A stack of six layers of electrons and holes

Fermions with the Coulomb interaction fill parallel planes, each with density 1/(πr_s²) and a neutralizing background in that plane, with no tunnelling. In Hartree units, we bound the ground-state energy per particle, ε, for d = 10, 20 and 50.

Layer | Height z | Charge | r_s | Flavours | Principal masses
1 | 0 | −1 | 15 | 2 | 0.5, 1
2 | d | 1 | 15 | 4 | 1, 9
3 | 3d | −1 | 30 | 2 | 2, 8
4 | 5d | 1 | 40 | 4 | 2
5 | 6d | 1 | 15 | 2 | 1, 4
6 | 7d | −1 | 15 | 1 | 2, 4

Bounds on ε are rounded outwards (lower ones down, upper ones up). Gaps and the trial's gain come from the printed numbers.

A layer with ν flavours has kinetic energy at least t = 1/(ν m r_s²), and its Fermi sea has the exchange energy −8/(3π√ν r_s), with m the masses' geometric mean and exchange reduced by the ellipse. From above, each layer is independently a sea, a polarized sea or a crystal (a polarized determinant of Gaussians on a triangular lattice). Let x be its share of the particles.

Layer | Share x | t | Exchange | Best state | Kinetic | Potential
1 | 64/281 | 0.003143 | −0.0397 | crystal | 0.01154 | −0.06495
2 | 64/281 | 0.000370 | −0.0263 | crystal | 0.00584 | −0.06753
3 | 16/281 | 0.000139 | −0.0194 | crystal | 0.00156 | −0.03532
4 | 9/281 | 0.0000781 | −0.0106 | crystal | 0.00141 | −0.02649
5 | 64/281 | 0.001111 | −0.0388 | crystal | 0.00657 | −0.06753
6 | 64/281 | 0.001571 | −0.0562 | crystal | 0.00546 | −0.06939
So Σxt = 0.001421 and ε ≤ −0.0573.

From below (Onsager, Lieb–Narnhofer), smear each charge of layer i, and its background, over a ball of radius Rᵢ, and let zᵢⱼ be the layers' distances. By Newton's theorem that can only lower repulsion, and leaves attraction alone if Rᵢ + Rⱼ ≤ zᵢⱼ. The smeared energy is positive, once the self-energies 3x/(5R) are added. A sheet's potential is −2πn|z|, so unsmearing the backgrounds costs xᵢ⟨|zᵢⱼ + h − h′| − zᵢⱼ⟩/r_s,j² for each ordered pair of layers, h and h′ being heights in their balls. Within a layer that's 18xR/(35r_s²). For hollow shells 3/5 and 18/35 become 1/2 and 2/3.

d = 10 | 1 | 2 | 3 | 4 | 5 | 6
R | 5 | 5 | 11.3 | 8.7 | 5 | 5
R/r_s | 0.33 | 0.33 | 0.38 | 0.22 | 0.33 | 0.33
self-energy | 0.027331 | 0.027331 | 0.003023 | 0.002209 | 0.027331 | 0.027331
own background | 0.002603 | 0.002603 | 0.000368 | 0.000090 | 0.002603 | 0.002603
Opposite charges about touch for 1–2 (5 + 5 ≤ 10), 3–4 (11.3 + 8.7 ≤ 20) and 5–6 (5 + 5 ≤ 10). The overlap 4–5 (8.7 + 5 > 10) costs 0.000003. So ε ≥ 0.001421 − 0.114556 − 0.010870 − 0.000003, which certifies −0.1241.

d = 20 | 1 | 2 | 3 | 4 | 5 | 6
R | 10 | 10 | 21.5 | 18.5 | 10 | 10
R/r_s | 0.67 | 0.67 | 0.72 | 0.46 | 0.67 | 0.67
self-energy | 0.013665 | 0.013665 | 0.001589 | 0.001039 | 0.013665 | 0.013665
own background | 0.005206 | 0.005206 | 0.000700 | 0.000190 | 0.005206 | 0.005206
Opposite charges about touch for 1–2 (10 + 10 ≤ 20), 3–4 (21.5 + 18.5 ≤ 40) and 5–6 (10 + 10 ≤ 20). The overlap 4–5 (18.5 + 10 > 20) costs 0.000011. So ε ≥ 0.001421 − 0.057288 − 0.021714 − 0.000011, which certifies −0.0776.

d = 50 | 1 | 2 | 3 | 4 | 5 | 6
R | 16.2 | 16.2 | 32.4 | 42.3 | 16.2 | 16.2
R/r_s | 1.1 | 1.1 | 1.1 | 1.1 | 1.1 | 1.1
self-energy | 0.008435 | 0.008435 | 0.001054 | 0.000454 | 0.008435 | 0.008435
own background | 0.008434 | 0.008434 | 0.001054 | 0.000435 | 0.008434 | 0.008434
The overlap 4–5 costs less than 0.000001. So ε ≥ 0.001421 − 0.035248 − 0.035225 − 0.000001, which certifies −0.0691.

ε ≥ | d = 10 | d = 20 | d = 50
equal shells | −0.1124 (R = 5) | −0.0762 (R = 10) | −0.0729 (R = 13.5)
unequal shells | −0.1082 | −0.0746 | −0.0719
unequal balls | −0.1241 | −0.0776 | −0.0691
best gap/0.0587, the trial's gain over Σxt | 87% | 29% | 20%